A ring of 12 squares around 2/5 of a flux quantum

· A B C ·
D E ○ F G
H I J K ·
L · · · ·

A flux f = 2/5 threads the hole ○, and the lettered unit squares are field-free, with Neumann walls. Bound the lowest eigenvalue λ₁ of the continuum magnetic Laplacian.

Bounds, including those on the difference between two levels, are rounded outwards (lower ones down, upper ones up). Gaps and that difference come from the printed bounds.

For an upper bound, let ψ have constant modulus, and let its phase change only across the strips from the hole to the outside: B and J of length 1; DE and FG of length 2. They add like resistors, to Σ1/length = 3, so λ₁ ≤ (4π/5)²/(12×3) ≤ 0.176.

From below, split ψ into its means on the squares and a remainder, which costs at least π². That gives 1/λ₁ ≤ 1/a + 1/π², where a is the lowest level of the squares' graph Laplacian, with the phase 4π/5 on IJ. Less 0.0618, that matrix has these Gaussian pivots:

square | neighbours | diagonal | pivot
A | B E | 1.9382 | 1.938
B | A C | 1.9382 | 1.422
C | B F | 1.9382 | 1.235
D | E H | 1.9382 | 1.938
E | A D I | 2.9382 | 1.613
F | C G K | 2.9382 | 2.075
G | F | 0.9382 | 0.456
H | D I L | 2.9382 | 2.248
I | E H J | 2.9382 | 1.490
J | I K | 1.9382 | 1.267
K | F J | 1.9382 | 0.299
L | H | 0.9382 | 7.5×10⁻⁵

All 12 are positive, so a > 0.0618 and λ₁ ≥ 0.0614. On Crouzeix–Raviart triangles of diameter h:

h | edges | Liu's bound | linear Ritz | gap/Ritz | time
1 | 83 | 0.0706 | 0.0956 | 26% | 20 ms
1/2 | 310 | 0.0767 | 0.0868 | 12% | 40 ms
1/4 | 1196 | 0.0794 | 0.0835 | 4.9% | 70 ms
1/8 | 4696 | 0.0805 | 0.0822 | 2.1% | 0.2 s

Given Liu's bound on a higher level, Lehmann–Goerisch with quartic elements encloses two.

f | graph bound | given | λ₁ | λ₂ | strips' bound
1/10 | 0.00421 | λ₃ ≥ 0.745 | 0.005565 to 0.005567 | 0.3139 to 0.3140 | π²/900 ≤ 0.0110
1/5 | 0.0165 | λ₃ ≥ 0.743 | 0.02197 to 0.02198 | 0.2824 to 0.2825 | π²/225 ≤ 0.0439
3/10 | 0.0364 | λ₃ ≥ 0.742 | 0.04821 to 0.04822 | 0.2388 to 0.2390 | π²/100 ≤ 0.0987
2/5 | 0.0614 | λ₃ ≥ 0.741 | 0.08135 to 0.08136 | 0.1926 to 0.1927 | 4π²/225 ≤ 0.176
9/20 | 0.0732 | λ₃ ≥ 0.741 | 0.09715 to 0.09716 | 0.1732 to 0.1733 | 9π²/400 ≤ 0.223
1/2 | 0.0789 | λ₃ ≥ 0.741 | 0.1048 to 0.1049 | 0.1643 to 0.1644 | π²/36 ≤ 0.275

At f = 1/2 they avoid crossing by 0.0594 to 0.0596, and the lower quartic state has these probabilities, in percent and uncertified:

   ·  7.7  2.9  0.3    ·
15.2 11.6    ○  0.6  0.5
17.3 13.2  7.4  3.1    ·
20.2    ·    ·    ·    ·